An electron in a fourfold-symmetric island with 13 facets

In nm, the crystal is cut out by z ≥ 0, x + y ≤ 3, x + z ≤ 3 and x + y + 3z ≤ 8, with their images under x → −x, y → −y and x ↔ y. Bound the lowest eigenvalue λ of the continuum −∇² with hard walls, and the confinement energy 38.1λ/m meV for an effective mass of m = 0.13 electron masses.

Bounds are rounded outwards (lower ones down, upper ones up). Gaps, percentages and energies in meV come from the printed bounds.

facet | copies | corners | area | distance from (0, 0, 3/2) | copies×area/distance
z = 0 | 1 | (0, −3, 0), (3, 0, 0), (0, 3, 0), (−3, 0, 0) | 18 | 3/2 | 12
x + y = 3 | 4 | (3, 0, 0), (0, 3, 0), (3/2, 3/2, 3/2) | 9√2/4 | 3√2/2 | 6
x + z = 3 | 4 | (3/2, −3/2, 3/2), (3, 0, 0), (3/2, 3/2, 3/2), (1, 1, 2), (1/2, 0, 5/2), (1, −1, 2) | 4√2 | 3√2/4 | 64/3
x + y + 3z = 8 | 4 | (0, 0, 8/3), (1/2, 0, 5/2), (1, 1, 2), (0, 1/2, 5/2) | √11/6 | 7√11/22 | 44/21

The volume is 9 + 9 + 8 + 7/9 = 241/9, and a ball of that volume has a lower level (Faber–Krahn), so λ ≥ 2.865. A trial state that is constant on scaled copies of the surface gives λ ≤ π²Σ(area/distance)/(3×volume) ≈ π²×41.429/(3×26.778), at most 5.090.

The section at height z has the area S = 18 − 4z² for 0 ≤ z ≤ 3/2, 36 − 24z + 4z² for 3/2 ≤ z ≤ 2, 28 − 16z + 2z² for 2 ≤ z ≤ 5/2 and 128 − 96z + 18z² for 5/2 ≤ z ≤ 8/3. By Faber–Krahn in the plane it costs at least V = (2.4048255…)²π/S, so the lowest level of −f″ + Vf is a lower bound. With each slab's least V, integrate −f″ + Vf = 3.27f downwards from f(8/3) = 0:

down to z | largest S | V ≥ | −f′/f
2.6 | 0.08000 | 227 | 19.7
2.5 | 0.5000 | 36.3 | 8.16
2.4 | 1.120 | 16.2 | 5.27
2.3 | 1.780 | 10.2 | 3.93
2.2 | 2.480 | 7.32 | 3.12
2.1 | 3.220 | 5.64 | 2.56
2 | 4.000 | 4.54 | 2.14
1.9 | 4.840 | 3.75 | 1.80
1.8 | 5.760 | 3.15 | 1.52
1.7 | 6.760 | 2.68 | 1.27
1.6 | 7.840 | 2.31 | 1.04
1.5 | 9.000 | 2.01 | 0.825
1.4 | 10.16 | 1.78 | 0.624
1.3 | 11.24 | 1.61 | 0.430
1.2 | 12.24 | 1.48 | 0.240
1.1 | 13.16 | 1.38 | 0.048
1 | 14.00 | 1.29 | −0.150
0.9 | 14.76 | 1.23 | −0.361
0.8 | 15.44 | 1.17 | −0.594
0.7 | 16.04 | 1.13 | −0.861
0.6 | 16.56 | 1.09 | −1.18
0.5 | 17.00 | 1.06 | −1.60
0.4 | 17.36 | 1.04 | −2.17
0.3 | 17.64 | 1.02 | −3.07
0.2 | 17.84 | 1.01 | −4.77
0.1 | 17.96 | 1.01 | −9.63
0 | 18.00 | 1.00 | −332

With no node, λ ≥ 3.27. Among states even under x → −x and y → −y, Liu's Crouzeix–Raviart bound (8482 faces) puts the first two levels above 3.50 and 7.14. Given the second, Lehmann–Goerisch turns each Ritz upper bound into a lower one, here with polynomials on 54 tetrahedra:

degree | functions | lower | upper | gap/upper | time
2 | 54 | 3.74 | 3.98 | 6.0% | 20 ms
3 | 201 | 3.8565 | 3.8624 | 0.15% | 40 ms
4 | 500 | 3.8591 | 3.8604 | 0.034% | 80 ms
6 | 1770 | 3.85977 | 3.85995 | 0.0047% | 0.4 s

With 3.85977 ≤ λ ≤ 3.85995, the energy is 1131.20 to 1131.27 meV, of which Faber–Krahn proves 74% and the slices 85%. The lowest level that is odd under x → −x lies in [6.4662, 6.4701], by the same method, so it is 763.8 to 765.1 meV higher.